A one-dimensional cluster ABCD with contact forces

The real line holds one particle A of mass 3, one particle B of mass 1, one particle C of mass 5 and one particle D of mass 1. H = Σpᵢ²/2mᵢ + Σgᵢⱼδ(xᵢ − xⱼ) over six pairs (ħ = 1), where g(AB) = 2, g(AC) = −1, g(AD) = −3, g(BC) = −3, g(BD) = 1 and g(CD) = −1. Is ABCD stable, and where is the bottom E of its spectrum?

Decimal bounds, including those on the margin of stability, are rounded outwards (lower ones down, upper ones up). Percentages come from the printed bounds.

A pair of reduced mass μ has the cusp exp(−κ|x|), with κ = −μg: κ(AB) = −2 × 3/4 = −3/2, κ(AC) = 1 × 15/8 = 15/8, κ(AD) = 3 × 3/4 = 9/4, κ(BC) = 3 × 5/6 = 5/2, κ(BD) = −1 × 1/2 = −1/2 and κ(CD) = 1 × 5/6 = 5/6. So AC is bound at −½ × 15/8 × 1 = −15/16, AD is bound at −½ × 9/4 × 3 = −27/8, BC is bound at −½ × 5/2 × 3 = −15/4 and CD is bound at −½ × 5/6 × 1 = −5/12.

Hall–Post: the internal kinetic energy is the sum of the pairs' relative ones with weights (mᵢ + mⱼ)/10, and each weight divides that pair's energy. Dropping the AB and BD repulsion leaves E ≥ −(15/16)/(4/5) − (27/8)/(2/5) − (15/4)/(3/5) − (5/12)/(3/5) = −9535/576 ≥ −16.5539.

Barta: E is at least the least Hψ/ψ of any positive ψ. The product ψ of the six cusps cancels every δ, and decays in each gap at the rate a = Σκ of the pairs spanning it. With vᵢ = −∂ᵢ ln ψ/mᵢ, the twelve orderings up to reflection have
ordering | a | v | Hψ/ψ = −Σ½mv² | probability
ABCD | 21/8, 49/8, 31/12 | −7/8, −7/2, 17/24, 31/12 | −1139/96 | 0.0082
ABDC | 21/8, 49/8, 125/24 | −7/8, −7/2, 11/12, 25/24 | −333/32 | 0.0041
ACBD | 21/8, 49/12, 31/12 | −7/8, −7/24, 3/2, 31/12 | −559/96 | 0.0123
ACDB | 21/8, 49/12, 1/2 | −7/8, −7/24, 43/12, 1/2 | −253/32 | 0.0635
ADBC | 21/8, 17/24, 125/24 | −7/8, 23/12, −9/2, 25/24 | −1519/96 | 0.0352
ADCB | 21/8, 17/24, 1/2 | −7/8, 23/12, 1/24, 1/2 | −299/96 | 0.3663
BACD | 1/2, 49/8, 31/12 | −1/2, −15/8, 17/24, 31/12 | −959/96 | 0.0430
BADC | 1/2, 49/8, 125/24 | −1/2, −15/8, 11/12, 25/24 | −273/32 | 0.0213
BCAD | 1/2, 17/24, 31/12 | −1/2, −1/24, −5/8, 31/12 | −389/96 | 0.3722
BDAC | 1/2, 49/12, 125/24 | −1/2, −43/12, −3/8, 25/24 | −303/32 | 0.0320
CABD | 125/24, 49/12, 31/12 | −25/24, 3/8, 3/2, 31/12 | −709/96 | 0.0062
CBAD | 125/24, 17/24, 31/12 | −25/24, 9/2, −5/8, 31/12 | −1609/96 | 0.0357
The least value, in CBAD, proves E ≥ −1609/96 ≥ −16.7605. The probabilities go as 1/Πa, and averaging with their unrounded values gives E ≤ −5.4784.

The v need not be a gradient. Squaring ∂ᵢ + mᵢvᵢ proves E ≥ −max Σ½mv² whenever the separation speeds of two neighbours, before and after their exchange, add up to at least −2g: −4 for AB, 2 for AC, 6 for AD, 6 for BC, −2 for BD and 2 for CD. The optimum rounds to this, with v reversed and negated in mirror images.
ordering | v | Σ½mv²
ABCD | −0.68, −3, 0.67, 1.73 | 7.8123
ABDC | −0.78, −2.9, 0.08, 1.03 | 7.77305
ACBD | −0.44, −0.69, 1.64, 3.15 | 7.7867
ACDB | −1.05, −0.07, 3.51, 0 | 7.82605
ADBC | −0.79, 2.38, −2.59, 0.52 | 7.7984
ADCB | −1.34, 1.51, −0.07, 2.82 | 7.8219
BACD | 0, −1.67, 0.52, 2.43 | 7.8118
BADC | 0, −1.86, 0.86, 0.95 | 7.81545
BCAD | −2.58, 0.02, −0.17, 2.98 | 7.81275
BDAC | 0, −3.48, −0.2, 0.82 | 7.7962
CABD | −1.19, 1.07, 0.63, 2.14 | 7.74585
CBAD | −0.57, 2.83, −0.71, 2.12 | 7.82005
In BCAD, for instance, BC has 2.6 + 3.4 = 6 with CBAD, CA has −0.19 + 2.19 = 2 with BACD and AD has 3.15 + 2.85 = 6 with BCDA. Hence E ≥ −7.82605.

For an upper bound, let the rate in a gap depend freely on the two groups that it separates: a = 2.3 for A–BCD, 2.5 for B–ACD, 2.5 for C–ABD, 2.3 for D–ABC, 5.1 for AB–CD, 4.7 for AC–BD and 0.01 for AD–BC.
ordering | probability | v | Σ½mv² | contacts Σga
ABCD | 0.0005 | −23/30, −2.8, 0.56, 2.3 | 8.231 | 4.6 − 15.3 − 2.3 = −13
ABDC | 0.0005 | −23/30, −2.8, 2.6, 0.5 | 8.807 | 4.6 + 5.1 − 2.5 = 7.2
ACBD | 0.0006 | −23/30, −0.48, 2.4, 2.3 | 6.983 | −2.3 − 14.1 + 2.3 = −14.1
ACDB | 0.0005 | −23/30, −0.48, 2.2, 2.5 | 7.003 | −2.3 − 4.7 + 2.5 = −4.5
ADBC | 0.2490 | −23/30, 2.29, −2.49, 0.5 | 7.229 | −6.9 + 0.01 − 7.5 = −14.39
ADCB | 0.2490 | −23/30, 2.29, −0.498, 2.5 | 7.249 | −6.9 − 0.01 − 7.5 = −14.41
BACD | 0.0005 | −2.5, −13/15, 0.56, 2.3 | 7.681 | 5 − 5.1 − 2.3 = −2.4
BADC | 0.0004 | −2.5, −13/15, 2.6, 0.5 | 8.257 | 5 − 15.3 − 2.5 = −12.8
BCAD | 0.2490 | −2.5, 0.498, −229/300, 2.3 | 7.264 | −7.5 − 0.01 − 6.9 = −14.41
BDAC | 0.0005 | −2.5, −2.2, 11/15, 0.5 | 6.977 | 2.5 − 14.1 − 2.5 = −14.1
CABD | 0.0005 | −0.5, −11/15, 2.4, 2.3 | 6.957 | −2.5 + 9.4 + 2.3 = 9.2
CBAD | 0.2490 | −0.5, 2.49, −229/300, 2.3 | 7.244 | −7.5 + 0.02 − 6.9 = −14.38
The unrounded entries give E ≤ −7.1137, and sums of 3, 8 and 24 such functions give −7.1237, −7.1263 and −7.1524 (1.2 s).

Against E ≤ −7.1524, relative gaps are 131% for Hall–Post, 134% for Barta and 9.2% for the unrounded v, whose bound is −7.8132 (30 ms). Dropping the AB repulsion lowers that to −8.751. Dropping the BD repulsion lowers that to −8.160. Uncertified, the optimum's multipliers (and the trial state) give probability 0.194 (0.243) to BCAD, 0.145 (0.219) to ADCB and 0.177 (0.175) to CBAD, the trial state's three likeliest orderings, while ⟨δ⟩ is under 0.01 (0.26) for AB, 1.61 (0.82) for AC, 2.46 (2.30) for AD, 1.82 (2.25) for BC, under 0.01 (0.30) for BD and 1.19 (0.66) for CD.

The same bound on the fragments gives thresholds of −57/8 for AD + BC, at least −5.9177 for B + ACD, at least −3.8585 for D + ABC, at least −3.7859 for A + BCD, at least −3.3751 for C + ABD, −15/16 for AC + BD and −5/12 for AB + CD. So ABCD is stable, by at least 0.0274 and at most 0.6882, against AD + BC.